Lehmann's bounds on two ¹A₁g levels of LiH₆⁷⁺ (centred octahedron, R = 1 bohr)

Two electrons move in the continuum around fixed nuclei: H(1) and H(2) are the poles of a regular octahedron and H(3), H(4), H(5) and H(6) go round its equator, all at a distance R from Li at its centre, where R = 1. In atomic units Ĥ = h₁ + h₂ + 1/r₁₂, with h = −∇²/2 − 3/r_Li − 1/r_H(1) − 1/r_H(2) − 1/r_H(3) − 1/r_H(4) − 1/r_H(5) − 1/r_H(6). Energies omit the nuclear repulsion, 6·3/1 + 12·1/1.4142 + 3·1/2 ≈ 27.985. The point group is Oh, with Li at (0, 0, 0) and H(1) at (0, 1.00, 0) and the others placed by symmetry. In the sector ¹A₁g (totally symmetric), the levels are E₀ ≤ E₁ ≤ …, with each multiplet counted once. Enclose the lowest few together.

Energy bounds are rounded outwards (lower ones and ρ down, upper ones up), and certified gaps are rounded up. The height above E₀ and its percentage come from the printed bounds.

The states of h below −2.82 are counted by the eigenvalues above 1 of its Birman–Schwinger kernel. Expanding that in 1428 Sturmians, with a bound on the rest, shows that eigenvalue number 15 is at most 0.96, so there are only 14: 3×a₁g + 2×t₁u + eg + t₂g. Gaussian orbitals |i⟩ approximate those, and eg + t₁u + t₂g + a₁g more, marked °, allow for correlation. Bounds on their residuals prove h ≥ Σ eᵢ|i⟩⟨i| − 2.82(1 − P), where P projects on all 23. These are the main ones used below, with their radius about the centre of charge, their mean inverse distance from each kind of centre (which shows where they sit) and their e:

orbital | √⟨r²⟩ | ⟨1/r_Li⟩ | ⟨1/r_H(1)⟩ | e
1a₁g | 0.550 | 3.06 | 1.00 | −10.465
1t₁u | 1.07 | 1.17 | 0.93 | −6.151
2a₁g | 1.30 | 1.43 | 0.82 | −5.416
2t₁u | 2.1 | 0.69 | 0.57 | −3.234
3a₁g | 2.4 | 0.71 | 0.51 | −2.944
4a₁g° | 1.6 | 2.87 | 0.81 | −0.838

Without repulsion a configuration has its bare energy, the sum of its e. A state with an electron outside P is only known to lie above −10.465 − 2.82 = −13.285, a ceiling on every bound from these orbitals. Bazley's projection restores part of the repulsion: by Cauchy–Schwarz, 1/r₁₂ is at least the operator that is (Q r₁₂ Q)⁻¹ on a set Q of configurations and 0 elsewhere, so that replacement lowers every level.

Alone in Q, a configuration is lifted by 1/⟨r₁₂⟩, which is less than its true ⟨1/r₁₂⟩, while the others stay at their bare energies. The lowest few are:

sector | configuration | bare | ⟨r₁₂⟩ | bare + 1/⟨r₁₂⟩ | ⟨1/r₁₂⟩
¹A₁g | (1a₁g)² | −10.465 − 10.465 = −20.930 | 0.6997 | −19.50 | 1.93
¹A₁g | 1a₁g 2a₁g | −10.465 − 5.416 = −15.881 | 1.271 | −15.09 | 1.21
¹A₁g | 1a₁g 3a₁g | −10.465 − 2.944 = −13.409 | 2.322 | −12.98 | 0.626
¹A₁g | (1t₁u)² | −6.151 − 6.151 = −12.302 | 1.341 | −11.56 | 1.09
¹A₁g | 1a₁g 4a₁g° | −10.465 − 0.838 = −11.303 | 1.378 | −10.58 | 1.60
¹A₁g | (2a₁g)² | −5.416 − 5.416 = −10.832 | 1.696 | −10.24 | 0.769
¹A₁g | 1t₁u 2t₁u | −6.151 − 3.234 = −9.385 | 2.087 | −8.91 | 0.740

That projection supplies a ρ ≤ Eₙ. Take the lowest n Ritz functions ψ of K correlated Gaussians, with upper bounds λ and residuals r = (Ĥ − λ)ψ. If their matrix of (Ĥ − x)(Ĥ − ρ) has k negative eigenvalues, then at least k levels lie between x and ρ, so Eₙ₋ₖ > x. That is Lehmann's bound. Even with half its kinetic energy, h is certified to stay above −16.2. So with T the electrons' kinetic energy and any s > 0, Ĥ + c ≥ (T + s)/2 for c = 32.4 + s/2. Dividing the product by Ĥ + c gives a weighted bound, in which (ρ + c)μ takes the place of ‖r‖² when x is near λ, for a certified μ ≥ 2⟨r|(T + s)⁻¹|r⟩. For comparison, "one by one" estimates the gap from applying that to single functions from the top down, each taking as its ρ the better of the result for the level above and Bazley's bound on it.

¹A₁g has 4·5/2 (a₁g⊗a₁g) + 3·4/2 (t₁u⊗t₁u) + 2·3/2 (eg⊗eg) + 2·3/2 (t₂g⊗t₂g) = 22 configurations. With Q made from the lowest orbitals:

orbitals | size of Q | E₀ ≥ | E₁ ≥ | E₂ ≥
1 | 1 | −19.501 | −15.881 | −13.409
4 | 2 | −19.473 | −15.881 | −13.409
5 | 4 | −19.391 | −14.989 | −13.409
7 | 5 | −19.390 | −14.988 | −13.409
14 | 11 | −19.362 | −14.939 | ceiling
19 | 16 | −19.324 | −14.928 | ceiling
23 | 22 | −19.268 | −14.834 | ceiling

Take n = 2, ρ = −13.285, s = 10 and c = 37.4. In brackets is each Ritz value's gap to its weighted lower bound, with both rounded outwards:

K | λ₀ | λ₁ | seconds
2 | −18.482 (10.508) | −13.874 (8.193) | 1
4 | −18.965 (1.447) | −14.549 (4.908) | 2.1
8 | −19.095 (0.379) | −14.693 (1.441) | 5.6
16 | −19.127 (0.061) | −14.731 (0.260) | 17
32 | −19.1326 (0.0064) | −14.737 (0.034) | 57

At K = 32, the certified gaps compare with the estimates from the matrix's diagonal alone:

level | ‖r‖²/(ρ − λ) | unweighted gap | μ(ρ + c)/(ρ − λ) | weighted gap | one by one
E₀ | 5.28/5.8476 ≈ 0.90 | 1.2 | 0.00153·24.115/5.8476 ≈ 0.0063 | 0.0064 | 0.0079
E₁ | 4.29/1.452 ≈ 3.0 | 2.8 | 0.00198·24.115/1.452 ≈ 0.033 | 0.034 | 0.033

level | leading configurations (uncertified) | best enclosure | height above E₀
E₀ | (1a₁g)² 98% | [−19.1390, −19.1326] | —
E₁ | 1a₁g 2a₁g 94% | [−14.771, −14.737] | [4.3616, 4.4020] (±0.46%)